Ground state of 31 particles with the Yukawa repulsion exp(−3r)/r in a 2D harmonic trap

31 identical classical particles move in 2 dimensions, each with the energy U = ρ²/2 at distance ρ from the centre. Each of the 465 pairs adds v = exp(−3r)/r, with r the straight-line distance. Enclose the lowest energy E₀ over all configurations.

Bounds are rounded outwards (lower ones down, upper ones up). Gaps come from the printed bounds.

The tangent in r² at r = 1.38 gives v ≥ 0.041191 − 0.015572r² (rounded outwards). As Σ_pairs r² ≤ 31 Σρ², each particle is left with U − 0.482732ρ² ≥ 0, and E₀ ≥ 19.1. A regular 31-gon at ρ = 1.71 has the distances 0.346, 0.688, 1.024, 1.349, 1.66, 1.954, 2.228, 2.479, 2.704, 2.902, 3.07, 3.207, 3.311, 3.381, 3.416. Unrounded, they give v = 1.024, 0.1842, 0.04527, 0.01297, 0.004145, 0.001458, 0.0005620, 0.0002378, 0.0001107, 5.699×10⁻⁵, 3.253×10⁻⁵, 2.067×10⁻⁵, 1.467×10⁻⁵, 1.166×10⁻⁵, 1.038×10⁻⁵, with U = 1.46205, so E₀ ≤ 84.8.

The best of 600 numerical descents (one mirror line), with its particles grouped by ρ, and with distances and energies from the unrounded positions:
particles | ρ | azimuths φ (°) | nearest r | ΣU | Σv within
1 | 0.089 | 180 | 0.593 | 0.0039 | 0
6 | 0.54 to 0.71 | 0 63 123 180 237 297 | 0.58 to 0.62 | 1.1321 | 1.8796
10 | 1.09 to 1.25 | 18 51 87 118 150 210 242 273 309 342 | 0.6 to 0.64 | 6.5680 | 2.0980
1 | 1.384 | 180 | 0.672 | 0.9580 | 0
13 | 1.68 to 1.8 | 0 26 51 76 102 133 160 200 227 258 284 309 334 | 0.64 to 0.73 | 20.0214 | 1.4562
Pairs between rows add 1.5664 (1 with 2), 0.2805 (1 with 3), 0.0158 (1 with 4), 0.0379 (1 with 5), 4.3070 (2 with 3), 0.2597 (2 with 4), 0.5366 (2 with 5), 0.3916 (3 with 4), 4.1959 (3 with 5), 0.4150 (4 with 5). The total, verified and rounded up, gives E₀ ≤ 46.124.

Let K(x, x′) = Σ_m K_m(ρ, ρ′) cos m(φ − φ′). If each K_m is a positive semidefinite form in a few functions of ρ, then Σ_ij K, with i = j included, is a sum of squares. Subtracting it and sharing the one-body terms among the pairs gives E₀ ≥ 465 min [v − 2K(x, x′) + W(x) + W(x′)] with W = [U − K(x, x)]/30. With functions adapted to the trial configuration above, a semidefinite program picks K at sampled positions, and the minimum is then bounded rigorously on small cells, and far out by the growth of U. Its dual, the relaxed optimum, is a pair distribution that no configuration need have. The table gives its (uncertified) particle count and mean ρ in zones cut midway between the rows above. Gaps are relative to 31a|v′(a)| = 20.8, with a = 0.639 the median nearest distance.
functions for m = 0, 1, … | relaxed optimum | lower bound | gap | seconds
4 2 2 1 1 1 | 3.21 at 0.19, 3.4 at 0.52, 19.81 at 1.12, 1.63 at 1.48, 2.95 at 1.93 | 32.3 | 66% | 4.2
5 3 3 2 2 2 1 1 1 | 0.25 at 0.07, 8.99 at 0.59, 3.95 at 0.96, 13.98 at 1.45, 3.83 at 1.79 | 39.48 | 32% | 4.7
7 5 4 4 4 3 3 2 2 1 1 1 1 | 0.72 at 0.25, 7.65 at 0.66, 6.46 at 1.05, 4.51 at 1.41, 11.66 at 1.72 | 44.54 | 7.6% | 5.5
9 7 7 6 6 5 5 4 4 4 3 3 2 2 2 1 1 1 1 | 0.96 at 0.03, 5.81 at 0.6, 10.31 at 1.13, 0.05 at 1.47, 13.87 at 1.73 | 45.855 | 1.3% | 9.4
11 9 9 8 8 8 7 7 6 6 5 5 4 4 4 3 3 3 2 2 2 1 1 1 | 0.97 at 0.04, 5.8 at 0.61, 10.45 at 1.14, 0.24 at 1.43, 13.54 at 1.74 | 45.936 | 0.90% | 34

A harmonic costs nothing on a thin ring where its own sum vanishes. On the trial's largest row, the unrounded angles give Σ_ij cos m(φ − φ′) = 0.8, 0.09, 0.0007, 0.21, 0.75, 1.21, 0.71, 0.09, 0.03, 1, 13.53, 25.07, 16.17, 95.16 for m = 1 to 14. Of the best kernel's gap of 0.188 (with shares from unrounded values), 18% is the trial's Σ_ij K, led by m = 1 (4%) and m = 5 (4%). Passing from sampled positions to whole cells loses 48%, and the rest is pairs above the minimum.

The number n of particles with ρ < 1.5625 is 18 in the trial and 17.51 in the best kernel's relaxed optimum. Adding up the table's zones by their means would give 17.46, but the cut runs through a zone. Once n is fixed, pairs with two, one or no particles there can have separate minima. For n = 18 a new kernel gives 153 × 0.098816 + 234 × 0.098842 + 78 × 0.098894 ≥ 45.961. One more kernel is made for n = 0 to 17 together and one for n = 19 to 31 together (46 s in all), and each n takes the best bound from any kernel, the earlier ones included:
n | E, at least
0 to 6 | 46.131
7 | 46.116
8 | 46.101
9 | 46.085
10 | 46.070
11 | 46.055
12 | 46.041
13 | 46.026
14 | 46.011
15 | 45.997
16 | 45.982
17 | 45.968
18 | 45.961
19 | 45.960
20 | 45.965
21 | 45.970
22 | 45.976
23 | 45.981
24 | 45.987
25 | 45.992
26 | 45.998
27 | 46.003
28 | 46.009
29 | 46.014
30 | 46.020
31 | 46.025
Bounds above 46.124 rule out all but n = 7 to 31 for a ground state. In all, 45.960 ≤ E₀ ≤ 46.124, a gap of 0.79% against the tangent's 130%.